An electron in a nanocrystal of tetrahedral symmetry with 26 facets

In nm, the crystal is cut out by x ≤ 5, x + y − z ≤ 10, x + y + z ≤ 10 and 2x + y + z ≤ 14, with their images under permutations of x, y and z and changes of two signs. Bound the lowest eigenvalue λ of the continuum −∇² with hard walls, and the confinement energy 38.1λ/m meV for an effective mass of m = 0.1 electron masses.

Bounds are rounded outwards (lower ones down, upper ones up). Gaps, percentages and energies in meV come from the printed bounds.

facet | copies | corners | area | distance from (0, 0, 0) | copies×area/distance
x = 5 | 6 | (5, 1/2, −9/2), (5, 9/2, −1/2), (5, −1/2, 9/2), (5, −9/2, 1/2) | 40 | 5 | 48
x + y − z = 10 | 4 | (5, 1/2, −9/2), (24/5, 2/5, −24/5), (9/2, 1/2, −5), (1/2, 9/2, −5), (2/5, 24/5, −24/5), (1/2, 5, −9/2), (9/2, 5, −1/2), (24/5, 24/5, −2/5), (5, 9/2, −1/2) | 61√3/5 | 10√3/3 | 366/25
x + y + z = 10 | 4 | (4, 4, 2), (2, 4, 4), (4, 2, 4) | 2√3 | 10√3/3 | 12/5
2x + y + z = 14 | 12 | (5, 9/2, −1/2), (24/5, 24/5, −2/5), (4, 4, 2), (4, 2, 4), (24/5, −2/5, 24/5), (5, −1/2, 9/2) | 39√6/10 | 7√6/3 | 702/35

The volume is 400 + 488/3 + 80/3 + 1092/5 = 12116/15, and a ball of that volume has a lower level (Faber–Krahn), so λ ≥ 0.2956. A trial state that is constant on scaled copies of the surface gives λ ≤ π²Σ(area/distance)/(3×volume) ≈ π²×85.097/(3×807.73), at most 0.3466.

The section at height z or −z has the area S = 296/3 − 4z²/3 for 0 ≤ z ≤ 2/5, 292/3 + 20z/3 − 29z²/3 for 2/5 ≤ z ≤ 1/2, 298/3 − 4z/3 − 5z²/3 for 1/2 ≤ z ≤ 2, 98 − 2z² for 2 ≤ z ≤ 4, 34 + 36z − 7z² for 4 ≤ z ≤ 9/2, 88 + 12z − 13z²/3 for 9/2 ≤ z ≤ 24/5 and 280 − 68z + 4z² for 24/5 ≤ z ≤ 5. By Faber–Krahn in the plane it costs at least V = (2.4048255…)²π/S, so the lowest level of −f″ + Vf is a lower bound. With each slab's least V, integrate −f″ + Vf = 0.295f downwards from f(5) = 0:

down to z | largest S | V ≥ | −f′/f
4.75 | 47.23 | 0.384 | 4.01
4.5 | 54.25 | 0.334 | 2.01
4.25 | 60.563 | 0.299 | 1.34
4 | 66.00 | 0.275 | 0.998
3.75 | 69.875 | 0.260 | 0.792
3.5 | 73.50 | 0.247 | 0.651
3.25 | 76.88 | 0.236 | 0.547
3 | 80.00 | 0.227 | 0.466
2.75 | 82.88 | 0.219 | 0.400
2.5 | 85.50 | 0.212 | 0.345
2.25 | 87.88 | 0.206 | 0.297
2 | 90.00 | 0.201 | 0.255
1.75 | 91.90 | 0.197 | 0.216
1.5 | 93.58 | 0.194 | 0.181
1.25 | 95.06 | 0.191 | 0.148
1 | 96.33 | 0.188 | 0.117
0.75 | 97.40 | 0.186 | 0.087
0.5 | 98.25 | 0.184 | 0.058
0.25 | 98.58 | 0.184 | 0.030
0 | 98.67 | 0.184 | 0.0021

With no node and f still growing at the middle, λ ≥ 0.295. Among states even under x ↔ y and x ↔ −y, Liu's Crouzeix–Raviart bound (16918 faces) puts the first two levels above 0.288 and 0.544. Given the second, Lehmann–Goerisch turns each Ritz upper bound into a lower one, here with polynomials on 108 tetrahedra:

degree | functions | lower | upper | gap/upper | time
2 | 112 | 0.300 | 0.320 | 6.3% | 20 ms
3 | 411 | 0.31077 | 0.31156 | 0.25% | 30 ms
4 | 1016 | 0.31113 | 0.31133 | 0.064% | 90 ms
6 | 3576 | 0.311239 | 0.311267 | 0.0090% | 0.6 s

With 0.311239 ≤ λ ≤ 0.311267, the energy is 118.582 to 118.593 meV, of which Faber–Krahn proves 95% and the slices 95%. The lowest level that is odd under x ↔ y lies in [0.6299, 0.6313], by the same method, so it is 121.39 to 121.95 meV higher.